Building a superpotential for a Coulomb-plus-logarithmic potential for bottomonium, one function at a time

In the continuum in three dimensions, H = −0.2∇² + V(r), in GeV and GeV⁻¹, for two quarks of mass 5, with V(r) = −0.1/r + 0.6 ln r. Bound the lowest level E with ℓ = 2 and with ℓ = 4 by factorizing H. Errors are relative to the kinetic energy.

Bounds are rounded outwards (lower ones down, upper ones up). Errors come from the printed numbers, unless stated otherwise.

For ℓ = 2 and any φ(r), let A = d/dr − 3/r + φ. On reduced radial functions H = 0.2A†A + L, where L = V + 0.2(φ′ + 6φ/r − φ²), so E ≥ inf L (Barta), as A†A ≥ 0. If the solution of Au = 0 has a finite norm and energy, it gives the upper bound ⟨L⟩. Maximizing inf L is a convex problem. Of 27 candidate terms, each step adds the one that does best and can be rounded and proved in interval arithmetic, with near ties going to the shorter formula. A few of the others, picked by rank, are compared with it, using unrounded and uncertified optima. The tables give each step's bounds, L at a few radii, and the time to round and prove the lower bound. Errors are measured from the middle of the node count's interval.

1. Alone, a constant leaves an error of 13%. Using 1/(10 + r) instead would make it 1.5 times as large, and using e^(−0.1r) instead would make it 1.6 times as large. With φ = 1.3, L = 1.46/r − 0.338 + 0.6 ln r ≥ 0.795, tightest at r ≈ 2.4. Here u = r³ exp(−1.3r).
2. Adding 1/(5 + r) removes 94% of the error. That gain would be 99% as large with r/√(25 + r²), 94% with r e^(−0.01r²) and under 1% with 1/r. With φ = 2.68 − 10.71/(5 + r), L = 3.116/r − 1.43648 + 0.6 ln r − 12.852/(r(5 + r)) + 11.48112/(5 + r) − 20.79882/(5 + r)² ≥ 0.8349, tightest at r ≈ 2.2 and 6.0. Here u = r³ (5 + r)^(10.71) exp(−2.68r).
3. Adding r/(4 + r²) removes 95% of the error. That gain would be 97% as large with 1/(0.5 + r), 75% with e^(−0.2r) and under 1% with 1/r. With φ = 2.7007 − 11.71/(5 + r) + 0.4332r/(4 + r²), L = 3.14084/r − 1.458756098 + 0.6 ln r − 14.052/(r(5 + r)) + 12.6500788/(5 + r) + 0.60648/(4 + r²) − 0.467977296r/(4 + r²) − 25.08282/(5 + r)² + 2.0291088r/((5 + r)(4 + r²)) − 0.210812448r²/(4 + r²)² ≥ 0.83714, tightest at r ≈ 1.4, 2.6 and 4.8.
4. Adding r/√(0.25 + r²) removes 63% of the error. That gain would be 43% as large with r e^(−4r²). With φ = 2.45 − 11.41/(5 + r) + 0.338r/(4 + r²) + 0.23805r/√(0.25 + r²), φ′ = 11.41/(5 + r)² − 0.338(2 + r)(r − 2)/(4 + r²)² + 0.4761/(1 + 4r²)^(3/2) and L ≥ 0.837211, tightest at r ≈ 1.1, 2.3 and 4.7.
5. Adding r/(100 + r²) removes 54% of the error. That gain would be 95% as large with r e^(−0.25r²). With φ = 2.63 − 12.34/(5 + r) + 0.27r/(4 + r²) + 0.25019r/√(0.25 + r²) − 2.1775r/(100 + r²), φ′ = 12.34/(5 + r)² − 0.27(2 + r)(r − 2)/(4 + r²)² + 0.50038/(1 + 4r²)^(3/2) + 2.1775(10 + r)(r − 10)/(100 + r²)² and L ≥ 0.837233, tightest at r ≈ 1.4, 2.5 and 4.6.

A validated node count gives 0.837251900 < E < 0.837251901, with a kinetic energy near 0.321.
step | lower | error | upper | error | L(0.9) | L(1.8) | L(2.6) | L(3.6) | L(5) | time
1 | 0.795 | 13% | 0.8451 | 2.4% | 1.221 | 0.826 | 0.797 | 0.836 | 0.920 | 10 ms
2 | 0.8349 | 0.73% | 0.837312 | 0.019% | 0.8906 | 0.8359 | 0.8355 | 0.8363 | 0.8355 | 50 ms
3 | 0.83714 | 0.035% | 0.83725248 | 0.00018% | 0.84053 | 0.83722 | 0.83715 | 0.83719 | 0.83716 | 0.1 s
4 | 0.837211 | 0.013% | 0.8372519043 | 1.2×10⁻⁶% | 0.837361 | 0.837268 | 0.837223 | 0.837278 | 0.837227 | 0.3 s
5 | 0.837233 | 0.0059% | 0.8372519084 | 2.5×10⁻⁶% | 0.837971 | 0.837247 | 0.837234 | 0.837245 | 0.837239 | 0.4 s

Refitting without one term multiplies the final unrounded error by 35 (a constant), 29 (1/(5 + r)), 55 (r/(4 + r²)), 5.8 (r/√(0.25 + r²)) and 2.2 (r/(100 + r²)). At step 5 the dual optimum (uncertified), the lowest-energy distribution that these terms can't rule out, puts probabilities 0.0002, 0.1757, 0.6858 and 0.1383 at r ≈ 0.252, 1.38, 2.63 and 4.54. Its ⟨r⟩ ≈ 2.67 and ⟨V⟩ ≈ 0.515 compare with the true 2.68 and 0.516.

For ℓ = 4, L = V + 0.2(φ′ + 10φ/r − φ²).

1. Alone, a constant leaves an error of 8.4%. Using 1/(10 + r) instead would make it 1.7 times as large, and using e^(−0.1r) instead would make it 2.0 times as large. With φ = 1.3, L = 2.5/r − 0.338 + 0.6 ln r ≥ 1.118, tightest at r ≈ 4.2. Here u = r⁵ exp(−1.3r).
2. Adding 1/(5 + r) removes 99% of the error. That gain would be 99% as large with e^(−0.2r). With φ = 2.34 − 10.083/(5 + r), L = 4.58/r − 1.09512 + 0.6 ln r − 20.166/(r(5 + r)) + 9.437688/(5 + r) − 18.3167778/(5 + r)² ≥ 1.14382, tightest at r ≈ 4.9. Here u = r⁵ (5 + r)^(10.083) exp(−2.34r).
3. Adding r e^(−0.01r²) removes 64% of the error. That gain would be 98% as large with r e^(−0.1r). With φ = 2.488 − 10.895/(5 + r) − 0.01688r e^(−0.01r²), L = 4.876/r − 1.2380288 + 0.6 ln r − 0.037136e^(−0.01r²) + 0.016798976r e^(−0.01r²) + 0.00006752r²e^(−0.01r²) − 0.00005698688r²e^(−0.02r²) − 21.79/(r(5 + r)) + 10.842704/(5 + r) − 0.07356304r e^(−0.01r²)/(5 + r) − 21.561205/(5 + r)² ≥ 1.143986, tightest at r ≈ 2.6 and 4.8.

A validated node count gives 1.144079575 < E < 1.144079576, with a kinetic energy near 0.312.
step | lower | error | upper | error | L(2) | L(3.2) | L(4.2) | L(5.4) | L(8) | time
1 | 1.118 | 8.4% | 1.1498 | 1.8% | 1.328 | 1.141 | 1.118 | 1.137 | 1.222 | 7 ms
2 | 1.14382 | 0.083% | 1.1440811 | 0.00049% | 1.14477 | 1.14403 | 1.14394 | 1.14391 | 1.14873 | 50 ms
3 | 1.143986 | 0.030% | 1.14407972 | 0.000046% | 1.144820 | 1.144059 | 1.144021 | 1.144032 | 1.144766 | 0.1 s

At step 3 the dual optimum (uncertified), the lowest-energy distribution that these terms can't rule out, puts probabilities 0.238, 0.757 and 0.005 at r ≈ 2.66, 4.76 and 12.6. Its ⟨r⟩ ≈ 4.30 and ⟨V⟩ ≈ 0.831 compare with the true 4.31 and 0.832.

These factorizations alone put the excitation energy between 0.30673 and 0.30685.